A ground-state bootstrap for the compass ladder in a field

Each cell n ∈ ℤ has two spins ½, with Pauli matrices (Xₙ, Yₙ, Zₙ) and (X′ₙ, Y′ₙ, Z′ₙ), and

H = Σₙ [−XₙXₙ₊₁ − X′ₙX′ₙ₊₁ + 0.75 ZₙZ′ₙ − 0.5 (Zₙ + Z′ₙ)].

Without a trial state, bound ⟨ZₙZ′ₙ⟩ and the energy per cell, e, in every translation-invariant ground state.

Bounds are rounded outwards (lower ones down, upper ones up). Widths and percentages come from the printed bounds.

A ground state is stationary and no local operator A can lower its energy, so ⟨[H, A]⟩ = 0 and ⟨A†[H, A]⟩ ≥ 0. For example,

[H, Xₙ] = 2i(−0.5Yₙ + 0.75YₙZ′ₙ),
[H, Zₙ] = 2i(Xₙ₋₁Yₙ + YₙXₙ₊₁),
[H, X′ₙ] = 2i(−0.5Y′ₙ + 0.75ZₙY′ₙ),
[H, Z′ₙ] = 2i(X′ₙ₋₁Y′ₙ + Y′ₙX′ₙ₊₁).

A semidefinite program over locally translation-invariant density matrices on five spins (ordered 1, 1′, 2, …) gives only ⟨ZₙZ′ₙ⟩ ≤ 1. Each line adds one equation, or the real part of one inequality, rescaled and with its strings translated to the origin. It was picked for its gain and brevity, from up to 12 violated ones tried at that step. Its value at the previous optimum and the program's new bound follow.
- A = X′₁X₂: ⟨Z₁ + Z′₁ − 3Z₁Z′₁⟩ ≥ 0 (was −3.00), and now ⟨ZₙZ′ₙ⟩ ≤ 0.501.
- A = 2X′₁ + Z₁X′₁: ⟨2Z′₁ + 7Z₁Z′₁ − 8X₁X₂⟩ ≤ 0 (was 5.12), and still ⟨ZₙZ′ₙ⟩ ≤ 0.501.
- A = X₁Y₂: ⟨4Z₁ − 2X₁X₂ + 2Y₁Y₂ − 3Y₁Z′₁Y₂ + 3X₁X₂Z′₂ + 4X₁Z₂X₃⟩ = 0 (was 4.06), and now ⟨ZₙZ′ₙ⟩ ≤ 0.410.
- A = 3X₁ − iY₁Z′₁: ⟨10Z₁ + 6Z′₁ − 15Z₁Z′₁ + 4X₁X₂ + 4X′₁X′₂⟩ ≥ 9 (was 5.03), and now ⟨ZₙZ′ₙ⟩ ≤ 0.369.

Starting afresh from e ≤ 2.443:
- A = Y₁ + 2iX₁Z′₁ − 2Y₁Z′₁: ⟨30Z₁ + 32Z′₁ − 35Z₁Z′₁ + 40X₁X₂ + 64X′₁X′₂ − 16X₁Z′₁X₂ − 32X′₁Z₂X′₂ − 32Z₁X′₁X′₂ − 16X₁X₂Z′₂⟩ ≥ 28 (was −169.91), and now e ≤ 0.800.
- A = Y₁ + iX₁Z′₁ + Y₁Z′₁: ⟨2Z′₁ + 5Z₁Z′₁ − 16X₁X₂ − 16X′₁X′₂ − 8X₁Z′₁X₂ − 8X′₁Z₂X′₂ − 8Z₁X′₁X′₂ − 8X₁X₂Z′₂⟩ ≤ −2 (was 43.06), and now e ≤ 0.365.
- A = 2X′₁X₂ + 2iX′₁Y₂ + iY′₁X₂: ⟨19Z₁ + 25Z′₁ − 27Z₁Z′₁ − 12Z′₁Z₂ + 16X₁X₂ − 6Z₁Z₂ + 4X′₁X′₂ − 6Z′₁Z′₂ + 12Z₁Z′₁Z₂ + 6Z′₁Z₂Z′₂⟩ ≥ 12 (was −72.04), and now e ≤ −0.116.
The short conditions tried left ⟨ZₙZ′ₙ⟩ ≥ −1 almost or wholly unchanged.

The state may be averaged over complex conjugation and over the Pauli strings that commute with H, which settles many equations. With the remaining ones that fit the window (for single strings A within it), and the inequalities of all A on k adjacent spins, the bounds are as follows. Widths are those of e, relative to the estimate |e| ≈ 2.15723 from the trial state below.

spins | k | equations | ⟨ZₙZ′ₙ⟩ | e | width / |e| | time
4 | 1 | 0 | −1 to 0.495 | −2.251 to −0.333 | 89% | 0.07 s
5 | 2 | 5 | −1 to 0.225 | −2.178 to −0.749 | 66% | 0.3 s
6 | 3 | 36 | −0.831 to 0.014 | −2.16302 to −1.007 | 54% | 4 s

A matrix-product state of bond dimension 16 has ⟨ZₙZ′ₙ⟩ = −0.1453 and proves e ≤ −2.15723. On six spins:

conditions | ⟨ZₙZ′ₙ⟩
equations only | −1 to 0.924
equations, k = 1 | −1 to 0.462
equations, k = 2 | −1 to 0.142
equations, k = 3 | −0.831 to 0.014
e ≤ −2.15723 only | −0.243 to −0.059
equations, k = 3, e ≤ −2.15723 | −0.181 to −0.102

The interval from commutators, of width 0.845, is 4.6 times wider than the one from the trial energy, of width 0.184. On six spins positivity alone gives e ≥ −2.16308, and commutators raise that to −2.16302, closing about 1% of its gap to −2.15723. Without a trial state, the best bounds are −0.831 ≤ ⟨ZₙZ′ₙ⟩ ≤ 0.014 and −2.16302 ≤ e ≤ −1.007. They come from the first table's row for six spins. The programs' certificates are not printed.